Raising a lower bound a few operators at a time: one C–O σ bond and one N–O σ bond of the molecule CH₆N₂O (SMILES CONN)

The molecule CH₆N₂O (SMILES CONN, with its heavy atoms numbered from the left). Bond lengths in Å: C–O 1.41; O–N3 1.46. We keep 4 electrons in 4 delocalized RHF/6-31G orbitals, named by their main parts, and freeze the other 30. Filled in the mean field: 1 = σ(C–O) + σ(O–N3), 2 = σ(C–O) − σ(O–N3). Empty: 3 = σ*(O–N3) − σ*(C–O), 4 = σ*(O–N3) + σ*(C–O).

Let a_p and b_p remove an up and a down electron from orbital p, and E_pq = a_p†a_q + b_p†b_q. Then H = Σ h_pq E_pq + ½ Σ (pq|rs) (E_pq E_rs − δ_qr E_ps) is defined by these rounded integrals, with h_pq = h_qp and (pq|rs) = (qp|rs) = (rs|pq). Any others are set to zero. That can drop small repulsion integrals, apart from their mean field, which we add to h. With that and the rounding, this H is only a model of the active space. Energies are in millihartree.
h11 = −2980, h22 = −2439, h33 = −1670, h44 = −1549, h12 = −15, h13 = −336, h14 = 185, h23 = 148, h24 = 267, h34 = −30
(11|11) = 771, (11|22) = 614, (11|33) = 587, (11|44) = 604, (22|22) = 607, (22|33) = 560, (22|44) = 548, (33|33) = 613, (33|44) = 473, (44|44) = 621
(12|12) = 119, (13|13) = 117, (14|14) = 76, (23|23) = 111, (24|24) = 120, (34|34) = 69
(11|12) = 29, (11|13) = 148, (11|14) = −75, (11|23) = −60, (11|24) = −84, (11|34) = −21, (22|12) = −14, (22|13) = 67, (22|14) = −57, (22|23) = −26, (22|24) = −89, (22|34) = 39, (33|12) = −74, (33|13) = 61, (33|14) = −66, (33|23) = 36, (33|24) = −45, (33|34) = 67, (44|12) = 82, (44|13) = 69, (44|14) = −19, (44|23) = −83, (44|24) = −64, (44|34) = −41
(12|13) = 2, (12|14) = 11, (12|23) = −53, (12|24) = −4, (12|34) = −68, (13|14) = −43, (13|23) = −67, (13|24) = −77, (13|34) = −13, (14|23) = −20, (14|24) = 65, (14|34) = −28, (23|24) = 49, (23|34) = 44, (24|34) = −27

E₀ is the lowest energy of this finite-basis H for 4 electrons with total spin 0. ⟨H⟩ is linear in the moments γ_pq = ⟨E_pq⟩ and Γ(pq|rs) = ⟨E_pq E_rs⟩ − δ_qr γ_ps, the spin-free one- and two-electron reduced density matrices (RDMs). As H is real, we can take the state to be real, with γ_pq = γ_qp and Γ(pq|rs) = Γ(rs|pq) = Γ(qp|sr). Minimizing ⟨H⟩ over all values of the moments that meet a chosen set of necessary conditions is a semidefinite program, and gives a lower bound (the variational 2-RDM method, or bootstrap).

Our operators are the excitations E_pq, the triplet excitations M_pq = √6 b_p†a_q, the singlet pairs S_pq = b_q a_p + b_p a_q, the triplet pairs T_pq = √6 a_q a_p, the hole pairs S† and T†, and c_p = √2 a_p and c†. The square roots only clear fractions. Averaging a state over all directions of its spin leaves γ and Γ unchanged, so we always do so, for trial states too. Then γ and Γ determine the averages of our operators' products. Normal ordering gives
⟨E_pq†E_rs⟩ = δ_pr γ_qs + Γ(qp|rs)
⟨M_pq†M_rs⟩ = 3δ_pr γ_qs − Γ(qp|rs) − 2Γ(qs|rp)
⟨S_pq†S_rs⟩ = Γ(pr|qs) + Γ(ps|qr)
For holes, add 2δ_pq w_rs + 2δ_rs w_pq − δ_ps w_rq − δ_rq w_ps to each Γ(pq|rs), where w = δ − γ.

The N-representability conditions that we impose are:
- Sum rules, two for the number of electrons and one for the total spin: Σ γ_pp = 4, Σ_r Γ(pq|rr) = 3γ_pq and Σ_r Γ(pr|rq) = 0.
- Box bounds: 0 ≤ γ_pp ≤ 2, 0 ≤ Γ(pp|qq) ≤ 4, and any other γ is within ±1 and Γ within ±2.
- ⟨A†A⟩ ≥ 0 for each single operator A above.
- The square O†O has ⟨O†O⟩ ≥ 0 for every real combination O of the operators in a chosen basis, so that their moment matrix ⟨A†B⟩ is positive semidefinite. It has a block for each type of operator, and the constant 1 counts as type E. Complete blocks give the P (S, T), Q (S†, T†) and G (E, M) conditions.

This H is small enough to diagonalize, so we do that first. To make a trial state, we take the main kets of the exact lowest state, and optimize and round their amplitudes. This trial state, which we don't normalize, gives an upper bound. In its kets, pq creates the singlet pair a_p†b_q† + a_q†b_p†, and pp creates a_p†b_p†.
ψ = 500|11 22⟩ − 37|11 33⟩ − 33|11 44⟩ − 26|22 33⟩ − 19|12 33⟩ + 16|12 44⟩ − 15|11 34⟩ − 15|22 44⟩ − 9|12 34⟩ + 9|13 24⟩ + 9|22 34⟩ + 6|33 44⟩ − 3|13 22⟩
Its energy is U ≈ −7288.319, and its correlation energy, counted from its first ket, is 46. The orbitals hold 1.98, 1.97, 0.03 and 0.02 electrons. By the gap we mean U minus the lower bound, and by a gain or loss a rise or fall of the lower bound. We also solve with complete blocks beforehand, and use that bound and E₀ to judge our progress and decide when to stop.

We start with the operators that come nearest to annihilating ψ, those whose ⟨A†A⟩ in ψ is under 0.1 times its average over all states with this number and spin:
Block E: all but the constant, E11, E22, E31, E32, E41 and E42
Block M: all but M31, M32, M41 and M42
Block S: all but S11, S12 and S22
Block S†: all but S33†, S34† and S44†
Block T: all but T12
Block T†: all but T34†
Block c: c3, c4
Block c†: c1†, c2†
The bound is then −9378.

At each step we look for single operators or small groups that would rule out the current minimizer, and shortlist them, mainly by cheap estimates that use ψ. We try each candidate by solving again, and keep the one that raises the bound most per operator. Those that we show or work through are picked afterwards: the winner, and a sample that favours large gains and violations. Choices are made before rounding, and ties or very near ties are broken arbitrarily. Gains, losses and computed bounds follow from the rounded gaps, so a very small gain or loss shows as zero. Moments, matrix entries, weights and other diagnostics are each rounded from unrounded values, so they can disagree in the last digits, or show as zero when small. Numbers are computed in floating point unless they are called proved. Proved bounds are rounded outwards, and the windows between them come from the printed numbers, as do percentages. By the minimizer we mean the optimal moments, taken near their analytic centre if they aren't unique.

The dual solution is a certificate: it writes ⟨H⟩ as the bound plus nonnegative terms, such as weighted squares. A term's slack is its value in ψ, so the slacks add up to the gap and show where the bound, or ψ, falls short. In a tight certificate, an operator's square can therefore have a large weight only if the operator nearly annihilates ψ. A certificate's split into squares isn't unique, so squares that we quote in different places can come from different splits. In tables, O combines the new operators, and perhaps some already in the basis, so that its square has a negative average at the minimizer.

Step 1. The gap is 2090. We try 27 candidates, and show 7.
Slack in each block or other part of the certificate, leaving out any that rounds to zero: box bounds 2048, single operators 15, E 6, M 6, S 5, S† 4, T 2, T† 2, c 1, c† 1.
The off-diagonal moments that lower the minimizer's energy most, relative to ψ, are γ13 = 1 (−0.01 in ψ; coefficient −672 in ⟨H⟩, counting every term with this moment), Γ(11|24) = 2 (0.00 in ψ; coefficient −168 in ⟨H⟩) and Γ(13|24) = 2 (0.11 in ψ; coefficient −154 in ⟨H⟩).
add | O | ⟨O†O⟩ | in ψ | gain
E31 | E13 − E14 + E31 | −6.0 | 1.7 | 928
M32 | M13 + M14 + M32 | −18 | 5.0 | 958
M41 | M13 − M14 + M41 | −18 | 5.4 | 847
M42 | M13 − M14 + M42 | −18 | 5.3 | 794
S12 | S12 − 0.8 S33 − 0.8 S34 | −11 | 1.6 | 679
S34† | S34† − 0.8 S11† − 0.8 S12† | −11 | 1.7 | 525
c1 | c3 − 0.4 c1 | −0.48 | 0.35 | 2
We keep M32, which moves an electron from σ(C–O) − σ(O–N3) to σ*(O–N3) − σ*(C–O) and flips its spin.

Step 2. The gap is 1132. We try 20 candidates, and show 10.
Slack by part: box bounds 1088, E 16, M 20, S 5, S† 3.
Terms with most slack, taking at most one from each block: 130(2 + Γ(14|24)) has 252; 120(2 + Γ(24|24)) has 224.
(a) The minimizer has Γ(13|13) = −2 (−0.10 in ψ; coefficient 117 in ⟨H⟩), γ11 = 1.97, γ33 = 0.02, Γ(11|11) = 1.95 and Γ(33|33) = 0.01. For O = S11† + 0.6 S33†,
⟨O†O⟩ = [4 − 4γ11 + 2Γ(11|11)] + 0.36[4 − 4γ33 + 2Γ(33|33)] + 2.4Γ(13|13) = 0.02 + 1.42 − 4.80 = −3.36, against 1.2 in ψ.
Adding S33† would constrain Γ(13|13), whose box-bound term has slack 222. It gains 208.
(b) The minimizer has Γ(13|14) = 2 (0.04 in ψ; coefficient −86 in ⟨H⟩) and Γ(14|14) = −2 (−0.06 in ψ; coefficient 76 in ⟨H⟩). For A = M13, B = M14 and C = M41,
⟨A†A⟩ = 3γ33 − 2Γ(11|33) − Γ(13|31) = 0.02
⟨A†B⟩ = 3γ34 − 2Γ(11|34) − Γ(13|41) = 0.04, ⟨B†B⟩ = 3γ44 − 2Γ(11|44) − Γ(14|41) = 0.06
⟨A†C⟩ = −3Γ(13|14) = −6, ⟨B†C⟩ = −3Γ(14|14) = 6, ⟨C†C⟩ = 3γ11 − 2Γ(11|44) − Γ(14|41) = 5.90
So O = A − B + C has ⟨O†O⟩ = −18, against 5.4 in ψ.
Adding M41 would constrain Γ(14|24), Γ(13|14), Γ(14|14) and Γ(14|23), whose box-bound terms have slack 252 + 169 + 147 + 74 = 642. It gains 574.
(c) The minimizer has Γ(14|14) = −2 (−0.06 in ψ; coefficient 76 in ⟨H⟩) and Γ(14|24) = −2 (−0.06 in ψ; coefficient 130 in ⟨H⟩). For A = S11†, B = S12† and C = S44†,
⟨A†A⟩ = 4 − 4γ11 + 2Γ(11|11) = 0.02
⟨A†B⟩ = −2γ12 + 2Γ(11|12) = −0.03, ⟨B†B⟩ = 2 − γ11 − γ22 + Γ(11|22) + Γ(12|21) = 0.03
⟨A†C⟩ = 2Γ(14|14) = −4, ⟨B†C⟩ = 2Γ(14|24) = −4, ⟨C†C⟩ = 4 − 4γ44 + 2Γ(44|44) = 3.92
So O = A + B + C has ⟨O†O⟩ = −12, against 3.5 in ψ.
Adding S44† would constrain Γ(14|24), Γ(24|24) and Γ(14|14), whose box-bound terms have slack 252 + 224 + 147 = 623. It gains 622.
Gains from other candidates: E32 → 78; E41 → 616; M31 → 457; M42 → 544; S11 → 528; S12 → 264; T34† → 77.
We keep S44†, which puts a singlet pair into σ*(O–N3) + σ*(C–O). The new certificate has S44† in the square of S12† + 0.92 S22† + 0.58 S11† + 0.19 S44† + …, with weight 168, and its cross terms with S44† supply all of the coefficient 130 of Γ(14|24) in ⟨H⟩.

Step 3. The gap is 510. We try 17 candidates, and show 9.
(a) The minimizer has Γ(13|14) = 2 (0.04 in ψ; coefficient −86 in ⟨H⟩), Γ(13|13) = −2 (−0.10 in ψ; coefficient 117 in ⟨H⟩), γ11 = 1.96, γ33 = 0.05, γ34 = 0.01, γ44 = 0.04, Γ(13|31) = −0.03, Γ(13|41) = 0.01 and Γ(14|41) = −0.01. For O = E13 − E14 + E31,
⟨O†O⟩ = [γ33 + Γ(13|31)] + [γ44 + Γ(14|41)] + [γ11 + Γ(13|31)] − 2[γ34 + Γ(13|41)] + 2Γ(13|13) − 2Γ(13|14) = 0.02 + 0.03 + 1.93 − 0.04 − 4.00 − 4.00 = −6.06, against 1.7 in ψ.
Adding E31 would constrain Γ(13|13) and Γ(13|14), whose box-bound terms have slack 222 + 169 = 391. It gains 457.
(b) The minimizer has Γ(11|11) = 1.95 and Γ(33|33) = 0.02. For O = S33 + 0.6 S11,
⟨O†O⟩ = 2Γ(33|33) + 0.72Γ(11|11) + 2.4Γ(13|13) = 0.04 + 1.40 − 4.80 = −3.36, against 1.2 in ψ.
Adding S11 would constrain Γ(13|13) and Γ(13|14), whose box-bound terms have slack 222 + 169 = 391. It gains 364.
Gains from other candidates: E32 → 72; E41 → 230; M31 → 444; M42 → 66; S12 → 8; S33† → 214; S34† → 175.
We keep E31, which moves an electron from σ(C–O) + σ(O–N3) to σ*(O–N3) − σ*(C–O).

If a square averages to −v at the minimizer, forcing it up to zero should raise the bound by about kv²/2, where k is its stiffness. A new operator often gains more than that, since it allows other squares too. One extra solve gives the stiffness of every square: 1/k = gᵀ(∇²Φ)⁻¹g, where g is the gradient of that average with respect to the independent moments, and Φ = −μ Σ log det is the interior-point solver's barrier, summed over the blocks and scalar inequalities, at the central path's point with μ = gap/200. These estimates can be a poor guide, so we leave them out at steps where box bounds account for much of the gap, and out of a step's table, or its set of worked examples, if that has an estimate far above the gap.

Step 4. The gap is 52.6. We try 18 candidates, and show 9.
Slack by part: E 25, M 16, S 1, S† 11.
Terms with most slack: the square of E13 − 0.75 E14 − 0.64 E24 + 0.3 E31 + … with weight 195 has 23; the square of M13 + 0.92 M14 − 0.86 M23 − 0.74 M24 + … with weight 74 has 12.
(a) The minimizer has Γ(13|13) = −0.32 (−0.10 in ψ; coefficient 117 in ⟨H⟩), Γ(11|11) = 1.934 (1.97 in ψ), γ11 = 1.958, γ33 = 0.05 and Γ(33|33) = 0.02. For O = S11† + 0.2 S33†,
⟨O†O⟩ = [4 − 4γ11 + 2Γ(11|11)] + 0.04[4 − 4γ33 + 2Γ(33|33)] + 0.8Γ(13|13) = 0.036 + 0.154 − 0.256 = −0.066, against 0.092 in ψ.
Adding S33† would give the enlarged matrix the lowest eigenvalue −0.15, whose eigenvector's square has stiffness 870, which suggests a gain of 10. It gains 12.8.
(b) The minimizer has Γ(24|24) = −0.30 (−0.13 in ψ; coefficient 120 in ⟨H⟩), Γ(23|23) = −0.23 (−0.15 in ψ; coefficient 111 in ⟨H⟩), Γ(22|22) = 1.94, Γ(34|34) = −0.002 and Γ(44|44) = 0.03. For O = S44 + 0.9 S33 + 0.3 S22,
⟨O†O⟩ = 2Γ(44|44) + 1.62Γ(33|33) + 0.18Γ(22|22) + 3.6Γ(34|34) + 1.2Γ(24|24) + 1.08Γ(23|23) = 0.060 + 0.032 + 0.349 − 0.007 − 0.360 − 0.248 = −0.174, against 0.13 in ψ.
Adding S22 would give eigenvalue −0.11 and stiffness 530, so we expect 3.2. It gains 4.3.
(c) The minimizer has γ33 = 0.054, Γ(11|33) = 0.063 and Γ(13|31) = 0.00. For O = M13 − 0.2 M31,
⟨O†O⟩ = [3γ33 − 2Γ(11|33) − Γ(13|31)] + 0.04[3γ11 − 2Γ(11|33) − Γ(13|31)] + 1.2Γ(13|13) = 0.036 + 0.230 − 0.384 = −0.118, against 0.14 in ψ.
Adding M31 would give eigenvalue −0.19 and stiffness 410, so we expect 7.4. It gains 12.4.
Gains from other candidates: E32 → 6.0; E32, E41 and E42 → 35.8; E41 → 4.4; E42 → 10.8; M41 → 1.8; S11 → 5.8.
We keep S33†, which puts a singlet pair into σ*(O–N3) − σ*(C–O).

Step 5. The gap is 39.8. We try 18 candidates, and show 7.
(a) The minimizer has Γ(24|24) = −0.26 (−0.13 in ψ; coefficient 120 in ⟨H⟩), Γ(34|34) = −0.003 (0.008 in ψ; coefficient 69 in ⟨H⟩), Γ(22|22) = 1.94, Γ(23|23) = −0.16, Γ(33|33) = 0.023 and Γ(44|44) = 0.037. For O = S44 + 0.9 S33 + 0.2 S22,
⟨O†O⟩ = 2Γ(44|44) + 1.62Γ(33|33) + 0.08Γ(22|22) + 3.6Γ(34|34) + 0.8Γ(24|24) + 0.72Γ(23|23) = 0.074 + 0.037 + 0.155 − 0.011 − 0.208 − 0.115 = −0.068, against 0.041 in ψ.
Adding S22 would give eigenvalue −0.062 and stiffness 830, so we expect 1.6. It gains 2.2.
(b) The minimizer has Γ(13|24) = 0.23 (0.11 in ψ; coefficient −154 in ⟨H⟩) and Γ(24|24) = −0.26 (−0.13 in ψ; coefficient 120 in ⟨H⟩). For A = E24, B = E13, C = E31 and D = E42,
⟨A†A⟩ = γ44 + Γ(24|42) = 0.040
⟨A†B⟩ = Γ(13|42) = −0.018, ⟨B†B⟩ = γ33 + Γ(13|31) = 0.025
⟨A†C⟩ = Γ(13|24) = 0.23, ⟨B†C⟩ = Γ(13|13) = −0.17, ⟨C†C⟩ = γ11 + Γ(13|31) = 1.95
⟨A†D⟩ = Γ(24|24) = −0.26, ⟨B†D⟩ = Γ(13|24) = 0.23, ⟨C†D⟩ = Γ(13|42) = −0.02, ⟨D†D⟩ = γ22 + Γ(24|42) = 1.93
So O = A − 0.9B − 0.2C + 0.2D has ⟨O†O⟩ = −0.091, against 0.047 in ψ.
Adding E42 would give eigenvalue −0.073 and stiffness 2000, so we expect 5.3. It gains 12.2.
Gains from other candidates: E32 → 2.4; E32, E41 and E42 → 28.0; E32 and E42 → 21.9; M42 → 4.3; S34† → 8.2.
We keep E42, which moves an electron from σ(C–O) − σ(O–N3) to σ*(O–N3) + σ*(C–O). The new certificate has E42 in the square of E14 + 0.7 E24 − 0.4 E13 + 0.13 E42 + …, with weight 253, and its cross terms with E42 supply −25 of the coefficient −154 of Γ(13|24) in ⟨H⟩.

Step 6. The gap is 27.55. We try 16 candidates, and show 8.
Slack by part: E 8.2, M 12.1, S 0.9, S† 5.6, T 0.4, T† 0.4.
Terms with most slack: the square of E14 + 0.56 E24 − 0.47 E13 + 0.31 E23 + … with weight 262 has 7; the square of M14 − 0.67 M24 + 0.65 M13 − 0.46 M23 + … with weight 100 has 6.
Off the diagonal, the energy is lowered most by Γ(14|23) = 0.44 (0.00 in ψ; coefficient −40 in ⟨H⟩), γ13 = 0.010 (−0.011 in ψ; coefficient −672 in ⟨H⟩) and Γ(13|14) = 0.19 (0.04 in ψ; coefficient −86 in ⟨H⟩).
add | lowest eigenvector of the enlarged matrix | eigenvalue −v | eigenvector's square in ψ | k | kv²/2 | gain
E32 | 0.9 E14 − 0.3 E23 − 0.2 E32 + 0.2 E13 + … | −0.10 | 0.090 | 240 | 1.2 | 9.68
E41 | 0.8 E23 + 0.4 E13 − 0.3 E14 − 0.2 E41 + … | −0.11 | 0.10 | 230 | 1.4 | 6.65
M31 | 0.7 M24 − 0.5 M13 + 0.4 M14 + 0.2 M31 + … | −0.17 | 0.17 | 87 | 1.3 | 4.58
M31, M41, M42 | 0.7 M13 − 0.6 M24 − 0.3 M14 − 0.2 M31 + … | −0.40 | 0.17 | 39 | 3.1 | 13.23
S11 | 0.7 S34 − 0.5 S33 − 0.5 S44 − 0.1 S11 + … | −0.069 | 0.042 | 1500 | 3.6 | 5.07
S12 | 0.9 S34 − 0.3 S44 − 0.3 S12 + 0.2 S33 + … | −0.11 | 0.060 | 220 | 1.3 | 2.23
S22 | 0.7 S33 + 0.6 S44 + 0.1 S34 + 0.1 S22 + … | −0.025 | 0.016 | 1600 | 0.50 | 0.89
S34† | 0.7 S12† + 0.5 S11† − 0.3 S34† − 0.3 S22† + … | −0.18 | 0.091 | 220 | 3.6 | 12.25
We keep S34†, which puts a singlet pair into σ*(O–N3) − σ*(C–O) and σ*(O–N3) + σ*(C–O).

Step 7. The gap is 15.30. We try 15 candidates, and show 9.
Slack by part: E 6.9, M 3.3, S 0.5, S† 4.0, T 0.3, T† 0.3.
Off the diagonal, the energy is lowered most by Γ(11|24) = 0.07 (0.00 in ψ; coefficient −168 in ⟨H⟩), Γ(13|24) = 0.18 (0.11 in ψ; coefficient −154 in ⟨H⟩) and Γ(14|22) = 0.07 (0.00 in ψ; coefficient −114 in ⟨H⟩).
add | eigenvector | −v | in ψ | k | kv²/2 | gain
1 | 0.6 E14 + 0.6 E24 − 0.5 E13 − 0.06 + … | −0.0035 | 0.013 | 38000 | 0.23 | 0.58
E32 | 0.5 E23 + 0.5 E14 − 0.5 E13 + 0.1 E32 + … | −0.031 | 0.015 | 8200 | 3.9 | 7.06
E32, E41 | 0.6 E23 + 0.5 E14 + 0.4 E24 − 0.4 E13 + … | −0.053 | 0.020 | 2700 | 3.8 | 10.13
E41 | 0.5 E14 + 0.5 E23 + 0.5 E24 + 0.1 E41 + … | −0.021 | 0.025 | 11000 | 2.4 | 4.64
M31 | 0.6 M13 − 0.6 M23 + 0.3 M34 − 0.09 M31 + … | −0.012 | 0.016 | 3100 | 0.22 | 0.38
M41 | 0.5 M14 − 0.5 M23 + 0.3 M34 − 0.07 M41 + … | −0.0069 | 0.012 | 3200 | 0.08 | 0.14
S11, S22 | 0.7 S44 + 0.7 S33 − 0.1 S14 + 0.1 S22 + … | −0.025 | 0.0042 | 1400 | 0.44 | 0.84
S12 | 0.6 S24 + 0.5 S33 − 0.4 S44 − 0.1 S12 + … | −0.0068 | 0.0070 | 5200 | 0.12 | 0.30
S22 | 0.6 S34 + 0.5 S23 + 0.4 S33 + 0.09 S22 + … | −0.0070 | 0.0087 | 5100 | 0.12 | 0.26
We keep E32, which moves an electron from σ(C–O) − σ(O–N3) to σ*(O–N3) − σ*(C–O). To see why E23 and E32 go together, note that E23|11 33⟩ = E32|11 22⟩. These kets have amplitudes −37 and 500 in ψ, so they cancel in E23 + 0.074 E32. Its square averages to 0.0048 in ψ, against 0.016 for E23 alone.

Step 8. The gap is 8.24. We try 17 candidates, and show 6.
Terms with most slack: the square of E24 − 0.79 E13 + 0.67 E14 + 0.35 E23 + … with weight 175 has 2.3; the square of M12 + 0.86 M11 + 0.46 M21 + 0.37 M22 + … with weight 61 has 1.6.
add | eigenvector | −v | in ψ | k | kv²/2 | gain
1 | 0.6 E13 − 0.5 E23 − 0.5 E24 + 0.07 + … | −0.0043 | 0.0068 | 26000 | 0.24 | 0.50
E41 | 0.6 E24 + 0.6 E14 − 0.5 E13 + 0.07 E41 + … | −0.010 | 0.0031 | 71000 | 3.6 | 3.07
M31 | 0.7 M13 − 0.4 M23 − 0.3 M33 − 0.07 M31 + … | −0.0078 | 0.0081 | 7900 | 0.24 | 0.34
S11 | 0.7 S34 − 0.5 S44 − 0.4 S33 − 0.07 S11 + … | −0.0033 | 0.013 | 7200 | 0.04 | 0.06
S11, S22 | 0.7 S44 + 0.7 S33 + 0.1 S22 + 0.08 S13 + … | −0.030 | 0.0017 | 1600 | 0.72 | 0.75
S22 | 0.7 S44 + 0.6 S33 + 0.4 S34 + 0.1 S22 + … | −0.013 | 0.0092 | 2400 | 0.20 | 0.31
We keep E41, which moves an electron from σ(C–O) + σ(O–N3) to σ*(O–N3) + σ*(C–O).

Step 9. The gap is 5.17. We try 14 candidates, and show 8.
Slack by part: E 1.3, M 2.3, S 0.3, S† 0.8, T 0.2, T† 0.3.
add | eigenvector | −v | in ψ | k | kv²/2 | gain
1 | 0.6 E24 − 0.6 E13 + 0.4 E14 − 0.07 + … | −0.0045 | 0.0043 | 22000 | 0.22 | 0.55
E11 | 0.6 E24 − 0.6 E13 + 0.4 E14 − 0.03 E11 + … | −0.0045 | 0.0044 | 22000 | 0.22 | 0.55
E22 | 0.6 E24 − 0.6 E13 + 0.4 E14 − 0.03 E22 + … | −0.0046 | 0.0045 | 22000 | 0.23 | 0.56
M31, M41, M42 | 0.6 M24 − 0.6 M13 + 0.3 M14 + 0.2 M23 + … | −0.035 | 0.0064 | 1300 | 0.80 | 1.59
M31, M42 | 0.6 M13 − 0.6 M24 − 0.4 M23 − 0.2 M14 + … | −0.025 | 0.0076 | 1600 | 0.50 | 1.22
S11, S22 | 0.7 S44 + 0.7 S33 + 0.1 S22 + 0.08 S13 + … | −0.029 | 0.0011 | 1500 | 0.63 | 0.65
S12 | 0.6 S34 + 0.6 S23 − 0.5 S44 − 0.07 S12 + … | −0.0040 | 0.0035 | 4800 | 0.04 | 0.05
S22 | 0.8 S44 + 0.5 S33 + 0.2 S34 + 0.1 S22 + … | −0.013 | 0.010 | 2200 | 0.19 | 0.23
We keep M31 and M42. Note that M13|22 33⟩ = −M31|11 22⟩. These kets have amplitudes −26 and 500 in ψ, so they cancel in M13 − 0.052 M31. Its square averages to 0.013 in ψ, against 0.029 for M13 alone.

Step 10. The gap is 3.95. We try 9 candidates.
As a check, we then solve for each operator not yet in block E, with these gains: the constant → 0.71; E11 → 0.72; E22 → 0.71.
And for each not yet in block M: M41 → 0.37.
And for each not yet in block S: S11 → 0.20; S12 → 0.00; S22 → 0.45.
The same check in blocks T and T† gives only gains that round to zero.
The best of these is also the best of our candidates. We keep E11, which counts the electrons in σ(C–O) + σ(O–N3).

Step 11. The gap is 3.23. We try 9 candidates, and show 6.
Off the diagonal, the energy is lowered most by Γ(24|24) = −0.151 (−0.130 in ψ; coefficient 120 in ⟨H⟩), γ13 = −0.008 (−0.011 in ψ; coefficient −672 in ⟨H⟩), Γ(11|24) = 0.011 (−0.001 in ψ; coefficient −168 in ⟨H⟩) and Γ(14|22) = 0.017 (0.000 in ψ; coefficient −114 in ⟨H⟩).
add | eigenvector | −v | in ψ | k | kv²/2 | gain
1 | 0.4 E34 − 0.3 E11 − 0.3 E24 + 0.6 + … | −0.0031 | 0.0019 | 160000 | 0.77 | 0.77
E22 | 0.5 E34 + 0.5 E43 − 0.4 E11 + 0.4 E22 + … | −0.0089 | 0.0063 | 17000 | 0.67 | 0.77
M41 | 0.8 M24 + 0.5 M14 − 0.3 M23 − 0.06 M41 + … | −0.015 | 0.0012 | 6200 | 0.70 | 0.70
S11, S22 | 0.7 S44 + 0.6 S33 + 0.1 S22 − 0.09 S34 + … | −0.039 | 0.0006 | 1700 | 1.3 | 0.89
S12 | 0.7 S23 − 0.4 S44 + 0.4 S24 − 0.04 S12 + … | −0.00058 | 0.0062 | 5900 | <0.01 | 0.00
S22 | 0.8 S44 + 0.6 S33 + 0.1 S22 − 0.09 S24 + … | −0.023 | 0.011 | 2400 | 0.63 | 0.48
We keep the constant.

Step 12. The gap is 2.455. We try 6 candidates, and show 4.
Slack by part: E 1.63, M 0.68, S† 0.10, T 0.03, T† 0.02.
Terms with most slack: the square of M12 + 0.67 M11 + 0.64 M21 − 0.53 M33 + … with weight 42 has 0.6; the square of E12 + 0.57 E44 − 0.52 E33 − 0.46 E13 + … with weight 130 has 0.6.
(a) The minimizer has Γ(34|34) = −0.005 (0.008 in ψ; coefficient 69 in ⟨H⟩), Γ(22|22) = 1.96, Γ(23|23) = −0.15, Γ(24|24) = −0.16, Γ(33|33) = 0.022 and Γ(44|44) = 0.011. For O = S44 + 0.7 S33 + 0.1 S22,
⟨O†O⟩ = 2Γ(44|44) + 0.98Γ(33|33) + 0.02Γ(22|22) + 2.8Γ(34|34) + 0.4Γ(24|24) + 0.28Γ(23|23) = 0.022 + 0.022 + 0.039 − 0.014 − 0.064 − 0.042 = −0.037, against 0.019 in ψ.
Adding S22 would give eigenvalue −0.028 and stiffness 1200, so we expect 0.47. It gains 0.301.
(b) The minimizer has Γ(12|34) = −0.001 (0.005 in ψ; coefficient −136 in ⟨H⟩) and Γ(14|14) = −0.076 (−0.060 in ψ; coefficient 76 in ⟨H⟩). For A = M14, B = M23, C = M32 and D = M41,
⟨A†A⟩ = 3γ44 − 2Γ(11|44) − Γ(14|41) = 0.0225
⟨A†B⟩ = −2Γ(12|34) − Γ(14|32) = −0.0015, ⟨B†B⟩ = 3γ33 − 2Γ(22|33) − Γ(23|32) = 0.060
⟨A†C⟩ = −2Γ(13|24) − Γ(14|23) = −0.186, ⟨B†C⟩ = −3Γ(23|23) = 0.437, ⟨C†C⟩ = 3γ22 − 2Γ(22|33) − Γ(23|32) = 5.87
⟨A†D⟩ = −3Γ(14|14) = 0.227, ⟨B†D⟩ = −2Γ(13|24) − Γ(14|23) = −0.186, ⟨C†D⟩ = −2Γ(12|34) − Γ(14|32) = 0.00, ⟨D†D⟩ = 3γ11 − 2Γ(11|44) − Γ(14|41) = 5.90
So O = A − 0.7B + 0.1C − 0.06D has ⟨O†O⟩ = −0.0073, against 0.0023 in ψ.
Adding M41 would give eigenvalue −0.013 and stiffness 5500, so we expect 0.46. It gains 0.531.
Gains from other candidates: S11 → 0.192; S11 and S22 → 0.762.
We keep M41, which moves an electron from σ(C–O) + σ(O–N3) to σ*(O–N3) + σ*(C–O) and flips its spin.

Step 13. The gap is 1.924. We try 5 candidates, and show 3.
(a) The minimizer has Γ(34|34) = −0.006 (0.008 in ψ; coefficient 69 in ⟨H⟩). For A = S33, B = S34, C = S44 and D = S11,
⟨A†A⟩ = 2Γ(33|33) = 0.039
⟨A†B⟩ = 2Γ(33|34) = 0.019, ⟨B†B⟩ = Γ(33|44) + Γ(34|43) = 0.022
⟨A†C⟩ = 2Γ(34|34) = −0.012, ⟨B†C⟩ = 2Γ(34|44) = −0.008, ⟨C†C⟩ = 2Γ(44|44) = 0.023
⟨A†D⟩ = 2Γ(13|13) = −0.259, ⟨B†D⟩ = 2Γ(13|14) = 0.08, ⟨C†D⟩ = 2Γ(14|14) = −0.16, ⟨D†D⟩ = 2Γ(11|11) = 3.95
So O = A − 0.7B + 0.7C + 0.1D has ⟨O†O⟩ = −0.020, against 0.039 in ψ.
Adding S11 would give eigenvalue −0.011 and stiffness 2900, so we expect 0.18. It gains 0.208.
(b) The minimizer has Γ(44|44) = 0.0113 (0.0145 in ψ), Γ(24|24) = −0.146 (−0.130 in ψ; coefficient 120 in ⟨H⟩), Γ(14|14) = −0.081 (−0.060 in ψ; coefficient 76 in ⟨H⟩), Γ(11|11) = 1.98, Γ(12|12) = 0.01 and Γ(22|22) = 1.96. For O = S44 + 0.07 S22 + 0.04 S11,
⟨O†O⟩ = 2Γ(44|44) + 0.0098Γ(22|22) + 0.0032Γ(11|11) + 0.28Γ(24|24) + 0.16Γ(14|14) + 0.0112Γ(12|12) = 0.0226 + 0.0192 + 0.0063 − 0.0409 − 0.0130 + 0.0001 = −0.0057, against 0.0086 in ψ.
Adding S11 and S22 would give eigenvalue −0.047 and stiffness 1100, so we expect 1.2. They gain 0.786, and separately they gain 0.208 and 0.433.
Gains from other candidates: S22 → 0.433.
We keep S22, which takes a singlet pair from σ(C–O) − σ(O–N3). Note that S44|11 44⟩ = S22|11 22⟩. These kets have amplitudes −33 and 500 in ψ, so they cancel in S44 + 0.066 S22. Its square averages to 0.012 in ψ, against 0.029 for S44 alone. The new certificate has S22 in the square of S44 + 0.54 S34 + 0.48 S33 + 0.12 S22 + …, with weight 19.

Step 14. The gap is 1.491. We try 4 candidates, and show 1.
Terms with most slack: the square of E12 − 0.65 E34 + 0.55 E44 − 0.56 + … with weight 263 has 0.33; the square of M12 − 0.94 M33 + 0.72 M21 − 0.6 M22 + … with weight 26 has 0.26.
The minimizer has Γ(34|34) = 0.0034 (0.008 in ψ; coefficient 69 in ⟨H⟩), Γ(13|13) = −0.127 (−0.103 in ψ; coefficient 117 in ⟨H⟩), Γ(14|14) = −0.077 (−0.060 in ψ; coefficient 76 in ⟨H⟩), Γ(11|11) = 1.98, Γ(12|12) = 0.01, Γ(22|22) = 1.96, Γ(23|23) = −0.144, Γ(24|24) = −0.136, Γ(33|33) = 0.022 and Γ(44|44) = 0.015. For O = S33 + S44 + 0.1 S11 + 0.1 S22,
⟨O†O⟩ = 2Γ(33|33) + 2Γ(44|44) + 0.02Γ(11|11) + 0.02Γ(22|22) + 4Γ(34|34) + 0.4Γ(13|13) + 0.4Γ(23|23) + 0.4Γ(14|14) + 0.4Γ(24|24) + 0.04Γ(12|12) = 0.153 (diagonal) − 0.180 (cross terms) = −0.027, against 0.0078 in ψ.
Adding S11 would give eigenvalue −0.017 and stiffness 4500, so we expect 0.65. It gains 0.353.
We keep S11, which takes a singlet pair from σ(C–O) + σ(O–N3).

With 15 operators added, the bound is −7289.457 and the gap is 1.138. We stop here, because little is left to gain in this way.

To judge what completing one block would gain, we can add up kv²/2 over the negative eigenvectors that it would have at the last minimizer:
block | lowest eigenvalue | Σ kv²/2 | gain
E | 0 | 0 | 0.000
S | −0.0022 | 0.020 | 0.047
T | −0.000014 | <0.001 | 0.001
T† | −0.000014 | <0.001 | 0.001
Completing every block, which gives all of P, Q and G, would leave a gap of 1.089. Adding the T1 and T2 conditions as well, ⟨O†O + OO†⟩ ≥ 0 for every cubic O, would leave 0.145.

To see which of the first 13 choices still matter, we take each out of the final basis in turn:
operators | gain when added | loss if removed now
M32 | 958 | 0.448
S44† | 622 | 0.890
E31 | 457 | 12.18
S33† | 12.8 | 1.310
E42 | 12.2 | 15.03
S34† | 12.25 | 0.000
E32 | 7.06 | 6.56
E41 | 3.07 | 3.40
M31, M42 | 1.22 | 2.41
E11 | 0.72 | 0.491
1 | 0.77 | 0.477
M41 | 0.531 | 0.555
S22 | 0.433 | 0.578

Call an orbital full if it holds over 1.5 electrons in ψ, empty if under 0.5, and otherwise half-full. This is what the bound loses when a whole class of operators is taken out of the basis, leaving aside the constant and any linear operators:
block | takes electrons from | puts them into | operators | loss
E | full | full | 3 | 3.44
E | empty | full | 4 | 58.3
E | full | empty | 4 | 58.2
E | empty | empty | 4 | 3.41
M | full | full | 4 | 0.187
M | empty | full | 4 | 2.42
M | full | empty | 4 | 2.43
M | empty | empty | 4 | 0.192
S | full, full | – | 2 | 0.786
S | empty, full | – | 4 | 0.077
S | empty, empty | – | 3 | 0.786
S† | – | full, full | 3 | 1.848
S† | – | empty, full | 4 | 0.205
S† | – | empty, empty | 3 | 1.773
T | empty, full | – | 4 | 0.000
T | empty, empty | – | 1 | 0.000
T† | – | full, full | 1 | 0.000
T† | – | empty, full | 4 | 0.000

The sum-of-squares certificate for the conditions that we chose, rounded to rational numbers and verified in exact arithmetic, proves E₀ ≥ −7289.458. These are some of its main squares:
weight | operator | slack
299 | E13 − 0.48 E24 − 0.43 E23 − 0.41 E14 + … | 0.14
264 | E12 − 0.7 E34 + 0.56 E44 − 0.57 + … | 0.29
228 | E23 − 0.73 E14 − 0.14 E21 + 0.14 + … | 0.14
221 | E24 + 0.56 E14 + 0.08 E42 − 0.06 E31 + … | 0.12
56 | M23 − 0.52 M13 − 0.37 M14 − 0.29 M33 + … | 0.06
47 | M24 + 0.88 M14 − 0.88 M13 + 0.21 M11 + … | 0.05
Since E13 puts an electron into the nearly full σ(C–O) + σ(O–N3), it nearly annihilates ψ, and its square averages to only 0.015 there.

With the trial state, we have proved −7289.458 ≤ E₀ ≤ −7288.319, a window of 1.139, or 2.5% of ψ's correlation energy. Our earlier diagonalization gave E₀ ≈ −7288.464, so the lower bound is off by 0.994 and the upper by 0.145.